Bound states of a network with three attractive vertices and four leads

The wires are AB, AG, BE, HI, HJ, JK of length 1; BC, CD, DG, EF, EH of length 3. Half-infinite leads start at A, D and J (two of them). A continuous ψ has the energy ∫ψ′² + Σαψ(vertex)², with α = −1/2 at B, C and G; α = 0 at D, E, I, J and K; α = 1 at F and H; α = 3 at A. Count the levels λ = −κ² below the continuum, and bound them.

Bounds on λ and κ are rounded outwards (lower ones down, upper ones up), and for the supersolution κ coth κℓ is rounded down and κ/sinh κℓ up. Percentages and factors come from the printed bounds, and are rounded up.

For given vertex values, named after the vertices, the least energy is approached with ψ linear on the wires and nearly constant on the leads:

5A² + 11B²/6 + C²/6 + 2D²/3 + 5E²/3 + 4F²/3 + 5G²/6 + 10H²/3 + I² + 2J² + K² − 2AB − 2AG − 2BC/3 − 2BE − 2CD/3 − 2DG/3 − 2EF/3 − 2EH/3 − 2HI − 2HJ − 2JK
= (4/3)(F − E/4)² + (I − H)² + (K − J)² + (J − H)² + (4/3)(H − E/4)² + (3/2)(E − 2B/3)² + 5(A − B/5 − G/5)² + (29/30)(B − 10C/29 − 6G/29)² + (3/58)(C − 58D/9 − 4G/3)² − (40/27)(D + 21G/40)² + (109/120)G².

With one negative square, there is exactly one negative level.

Cutting every wire at its midpoint lowers all levels, and forcing ψ = 0 at a vertex's neighbours raises the lowest. Either way, each attractive vertex is left at the centre of a star, whose κ solves one equation.

vertex | cut star | pinned star
B | κ[2 tanh(κ/2) + tanh(3κ/2)] = 1/2, κ ≤ 0.469 | unbound: Σ1/ℓ = 7/3 ≥ 1/2
C | κ[2 tanh(3κ/2)] = 1/2, κ ≤ 0.436 | unbound: Σ1/ℓ = 2/3 ≥ 1/2
G | κ[tanh(κ/2) + tanh(3κ/2)] = 1/2, κ ≤ 0.538 | unbound: Σ1/ℓ = 4/3 ≥ 1/2

So λ₁ ≥ −0.290. No pinned star binds, though the network does.

For given vertex values, the least energy plus κ²∫ψ² is a quadratic form. Its matrix Q has the diagonal α + κ×(leads) + Σκ coth κℓ and the off-diagonals −κ/sinh κℓ. At κ = 0.21, (κ coth κℓ, κ/sinh κℓ) is (1.014, 0.993) for ℓ = 1; (0.376, 0.313) for ℓ = 3. Rounded down and applied to (7, 19, 51, 22, 12, 3, 16, 3, 3, 3, 3), Q gives

A: 5.238×7 − 0.993×(19 + 16) = 1.911
B: 1.904×19 − 0.993×(7 + 12) − 0.313×51 = 1.346
C: 0.252×51 − 0.313×(19 + 22) = 0.019
D: 0.962×22 − 0.313×(51 + 16) = 0.193
E: 1.766×12 − 0.993×19 − 0.313×(3 + 3) = 0.447
F: 1.376×3 − 0.313×12 = 0.372
G: 0.890×16 − 0.993×7 − 0.313×22 = 0.403
H: 3.404×3 − 0.313×12 − 0.993×(3 + 3) = 0.498
I: 1.014×3 − 0.993×3 = 0.063
J: 2.448×3 − 0.993×(3 + 3) = 1.386
K: 1.014×3 − 0.993×3 = 0.063

Such a positive vector with no negative row (a supersolution) makes Q positive semidefinite, so λ₁ ≥ −0.0441. In general Q has one negative pivot for each level below −κ². Take the pivots from A to K.

At κ = 0.197 they are 5.22, 1.71, 0.185, 0.403, 0.754, 1.24, 0.044, 2.34, 0.591, 1.70, 0.431, and at 0.196 the negative one is K's −0.019, so −0.03881 ≤ λ₁ ≤ −0.03841.

Against that upper bound, κ² of the deepest cut star overstates the binding energy by at most a factor of 7.6, and the supersolution, with κ set just above the numerical ground state's, overstates it by at most 15%.

With R the inverse of the zero-energy form's matrix, changing one α by −1/Rᵥᵥ makes that form singular, and a level passes through zero.

vertex | α | Rᵥᵥ | the count becomes
A | 3 | 23/109 | 2 for α < −40/23 ≈ −1.74
B | −1/2 | 30/109 | 2 for α < −62/15 ≈ −4.13
C | −1/2 | −444/109 | 0 for α ≥ −113/444 ≈ −0.255
D | 0 | −81/218 | 0 for α ≥ 218/81 ≈ 2.69
E | 0 | 86/109 | 2 for α < −109/86 ≈ −1.27
F | 1 | 697/872 | 2 for α < −175/697 ≈ −0.251
G | −1/2 | 120/109 | 2 for α < −169/120 ≈ −1.41
H | 1 | 697/872 | 2 for α < −175/697 ≈ −0.251
I | 0 | 1.799 | 2 for α < about −0.556
J | 0 | 1.799 | 2 for α < about −0.556
K | 0 | 2.799 | 2 for α < about −0.357